Magnetization steps of spins 1 on a 2×4 grid

All 8 sites have spin s = 1. H = Σ J Sᵢ·Sⱼ over 10 bonds:
J = 2 on 1–2, 2–3, 3–7, 4–8, 5–6, 6–7
J = 1 on 1–5, 2–6, 3–4, 7–8
Bound the lowest energy E(S) of each total spin. With M the total Sᶻ, which M are provably the ground state's in H − hM?

Bounds on E(S) are rounded outwards (lower ones down, upper ones up), and the largest ε is rounded up. Gaps, steps and percentages come from the printed numbers.

The polarized state has E(8) = 6×2 + 4×1 = 16. A magnon Σ uᵢS⁻ᵢ lowers this by ε if εuᵢ = Σⱼ J sⱼ(uᵢ − uⱼ). Here Σⱼ J sⱼ is 3 on {1,4,5,8} and 5 on {2,3,6,7}, which leads to ε(ε − 6)(ε³ − 10ε² + 26ε − 16)(ε³ − 16ε² + 74ε − 100) = 0. The largest ε is the top root of ε³ − 16ε² + 74ε − 100, just under 9.0341. With each spin split into 2s spins 1/2, magnons are bosons whose hard cores and SᶻSᶻ repulsion (J > 0) only raise the energy, so E(8 − k) ≥ 16 − 9.0341k, and ε is the saturation field.

For S = 6, split H − 7M into solvable pieces, whose minima add up to a lower bound. S(A) sums the spins on the sites A, and a ⊗ b → c gives the sizes of two spins and of their sum. M′ is a piece's own M:
  2 S₁·S₂ − 4M′ is least at 1 ⊗ 1 → 1: 2×(−1) − 4×1 = −6; likewise S₅·S₆
  S₁·S₅ − 2M′ is least at 1 ⊗ 1 → 1: −1 − 2×1 = −3
  S₂·S₃ − M′ is least at 1 ⊗ 1 → 0: −2 − 1×0 = −2; likewise S₆·S₇
  S₄·S₈ − 2M′ is least at 1 ⊗ 1 → 1: −1 − 2×1 = −3
  S(2,7)·S(3,6) − 2M′ is least at 2 ⊗ 2 → 1: −5 − 2×1 = −7
  S(3,8)·S(4,7) − 4M′ is least at 2 ⊗ 2 → 3: 0 − 4×3 = −12
Bonds in several pieces get their full J: 2×1 = 2 on 2–3, 3–7, 4–8 (and bonds equivalent by symmetry). The pieces' fields total 4 + 2 = 6 on 1, 4, 5, 8; 4 + 2 + 1 = 7 on 2, 3, 6, 7. The field missing on single spins costs at most 4×1×1 = 4. The sum is −2×6 − 3 − 2×2 − 3 − 7 − 12 − 4 = −45, so at M = S, E(S) ≥ −45 + 7S.

A moment bound minimizes ⟨H⟩ requiring only ⟨O†O⟩ ≥ 0 for spin polynomials O of a given degree (at degree 3, scalars and vectors on connected sites), and that S² acts as S(S+1) in the moments used. From degree 2 it also uses two facts about a sector's lowest state: ⟨[H, Sᵢ·Sⱼ×Sₖ]⟩ = 0, and ⟨[O, [H, O]]⟩ ≥ 0 for O = Σ c Sᵢ·Sⱼ. At S = 6 the sizes are 16 (<0.1 s), 230 (0.2 s) and 838 (0.7 s) moments. Certified bounds on E(S), with the pieces retuned for each S:
S | multiplets | magnons ≥ | pieces ≥ | degree 1 ≥ | degree 2 ≥ | degree 3 ≥ | trial ≤
7 | 7 | 6.965 | 6.000 | −5.853 | 6.812 | 6.965 | 6.966
6 | 28 | −2.069 | −3.000 | −12.611 | −0.813 | −0.565 | −0.549
5 | 76 | −11.103 | −9.500 | −18.282 | −7.068 | −6.748 | −6.692
4 | 154 | −20.137 | −15.000 | −22.927 | −12.145 | −11.804 | −11.716
3 | 238 | −29.171 | −19.000 | −26.591 | −16.140 | −15.844 | −15.758
2 | 280 | −38.205 | −22.000 | −29.309 | −19.090 | −18.848 | −18.767
1 | 232 | −47.239 | −23.500 | −31.106 | −21.022 | −20.864 | −20.813
0 | 91 | −56.273 | −24.000 | −32.001 | −21.968 | −21.888 | −21.881

Relative to the spectrum's width, about 16 + 21.881 = 37.881, the worst gaps to the trial energies are 91% for magnons (at S = 0), 8.7% for pieces (at S = 4), 34% for degree 1 (at S = 7), 1.1% for degree 2 (at S = 4) and 0.23% for degree 3 (at S = 4).

M = S is lowest wherever its trial energy − hS is below the lower bound − hS′ of every other spin S′. That proves these steps below saturation:
  M = 0 between h = 0 and −20.864 + 21.881 = 1.017
  M = 1 between h = −20.813 + 21.888 = 1.075 and −18.848 + 20.813 = 1.965
  M = 2 between h = −18.767 + 20.864 = 2.097 and −15.844 + 18.767 = 2.923
  M = 3 between h = −15.758 + 18.848 = 3.09 and −11.804 + 15.758 = 3.954
  M = 4 between h = −11.716 + 15.844 = 4.128 and −6.748 + 11.716 = 4.968
  M = 5 between h = −6.692 + 11.804 = 5.112 and −0.565 + 6.692 = 6.127
  M = 6 between h = −0.549 + 6.748 = 6.199 and 6.965 + 0.549 = 7.514
  M = 7 between h = 6.966 + 0.565 = 7.531 and 16 − 6.966 = 9.034
The widest of these, at 7/8 of the full M, spans 17% of the saturation field. The graph is bipartite, so Lieb–Mattis gives S = 0 at h = 0 without any numerics.